Magnetization steps of spins 1/2 on an octagonal antiprism

All 16 sites have spin s = 1/2. H = Σ J Sᵢ·Sⱼ over 32 bonds:
J = 2 on 1–2, 1–8, 2–3, 3–4, 4–5, 5–6, 6–7, 7–8, 9–10, 9–16, 10–11, 11–12, 12–13, 13–14, 14–15, 15–16
J = 1 on 1–9, 1–10, 2–10, 2–11, 3–11, 3–12, 4–12, 4–13, 5–13, 5–14, 6–14, 6–15, 7–15, 7–16, 8–9, 8–16
Bound the lowest energy E(S) of each total spin. With M the total Sᶻ, which M are provably the ground state's in H − hM?

Bounds on E(S) are rounded outwards (lower ones down, upper ones up). Gaps, steps and percentages come from the printed numbers.

The polarized state has E(8) = 16×0.5 + 16×0.25 = 12. A magnon Σ uᵢS⁻ᵢ lowers this by ε if εuᵢ = Σⱼ J sⱼ(uᵢ − uⱼ). Here Σⱼ J sⱼ is 3 on every site, which leads to ε(ε − 2)(ε − 5)²(ε² − 6ε + 17/2)²(ε⁴ − 12ε³ + 49ε² − 76ε + 257/8)² = 0. The largest ε is 5 (2-fold). Magnons are bosons whose hard cores and SᶻSᶻ repulsion (J > 0) only raise the energy, so E(8 − k) ≥ 12 − 5k, and ε is the saturation field. A mode with this ε has u = 1 on {1,3,5,7} and −1 on {2,4,6,8}, and 0 elsewhere.

For S = 3, split H − 5.25M into solvable pieces and their symmetry images, whose minima add up to a lower bound. S(A) sums the spins on the sites A, and a ⊗ b → c gives the sizes of two spins and of their sum. M′ is a piece's own M:
  1.5 S₁·S₂ − 1.5M′ is least at 1/2 ⊗ 1/2 → 0: 1.5×(−0.75) − 1.5×0 = −1.125 [16 images]
  0.25 S(1,2,10)² − 0.75M′ is least at spin 1/2: 0.25×0.75 − 0.75×(1/2) = −0.1875 [16 images]
Bonds in several pieces get their full J: 1.5 + 0.5 = 2 on 1–2; 2×0.5 = 1 on 1–9 (and bonds equivalent by symmetry). The pieces' fields total 2×1.5 + 3×0.75 = 5.25 on every site. Subtract the squares' s(s+1) terms, 9. The sum is −16×1.125 − 16×0.1875 − 9 = −30, so at M = S, E(S) ≥ −30 + 5.25S.

A moment bound minimizes ⟨H⟩ requiring only ⟨O†O⟩ ≥ 0 for spin polynomials O of a given degree (at degree 3, scalars and vectors on connected sites), and that S² acts as S(S+1) in the moments used. From degree 2 it also uses two facts about a sector's lowest state: ⟨[H, Sᵢ·Sⱼ×Sₖ]⟩ = 0, and ⟨[O, [H, O]]⟩ ≥ 0 for O = Σ c Sᵢ·Sⱼ. At S = 3 the sizes are 8 (<0.1 s), 220 (0.4 s) and 833 (2 s) moments. Certified bounds on E(S), with the pieces retuned for each S:
S | multiplets | magnons ≥ | pieces ≥ | degree 1 ≥ | degree 2 ≥ | degree 3 ≥ | trial ≤
7 | 15 | 7.000 | 6.750 | −6.501 | 6.829 | 6.999 | 7.000
6 | 104 | 2.000 | 1.500 | −10.876 | 1.641 | 2.053 | 2.167
5 | 440 | −3.000 | −3.750 | −14.626 | −2.999 | −2.549 | −2.230
4 | 1260 | −8.000 | −9.000 | −17.751 | −7.086 | −6.640 | −6.381
3 | 2548 | −13.000 | −14.250 | −20.251 | −10.441 | −10.038 | −9.532
2 | 3640 | −18.000 | −18.000 | −22.126 | −12.832 | −12.617 | −12.452
1 | 3432 | −23.000 | −18.000 | −23.376 | −14.227 | −14.054 | −13.739
0 | 1430 | −28.000 | −18.000 | −24.001 | −14.861 | −14.782 | −14.763

Relative to the spectrum's width, about 12 + 14.763 = 26.763, the worst gaps to the trial energies are 49% for magnons (at S = 0), 21% for pieces (at S = 2), 50% for degree 1 (at S = 7), 3.4% for degree 2 (at S = 3) and 1.9% for degree 3 (at S = 3).

M = S is lowest wherever its trial energy − hS is below the lower bound − hS′ of every other spin S′. That proves these steps below saturation:
  M = 0 between h = 0 and −14.054 + 14.763 = 0.709
  M = 1 between h = −13.739 + 14.782 = 1.043 and −12.617 + 13.739 = 1.122
  M = 2 between h = −12.452 + 14.054 = 1.602 and −10.038 + 12.452 = 2.414
  M = 4 between h = −6.381 + 10.038 = 3.657 and −2.549 + 6.381 = 3.832
  M = 6 between h = 2.167 + 2.549 = 4.716 and 7 − 2.167 = 4.833
  M = 7 between h = 7 − 2.053 = 4.947 and 12 − 7 = 5
The widest of these, at 1/4 of the full M, spans 16% of the saturation field. The table leaves M = 3 and 5 undecided.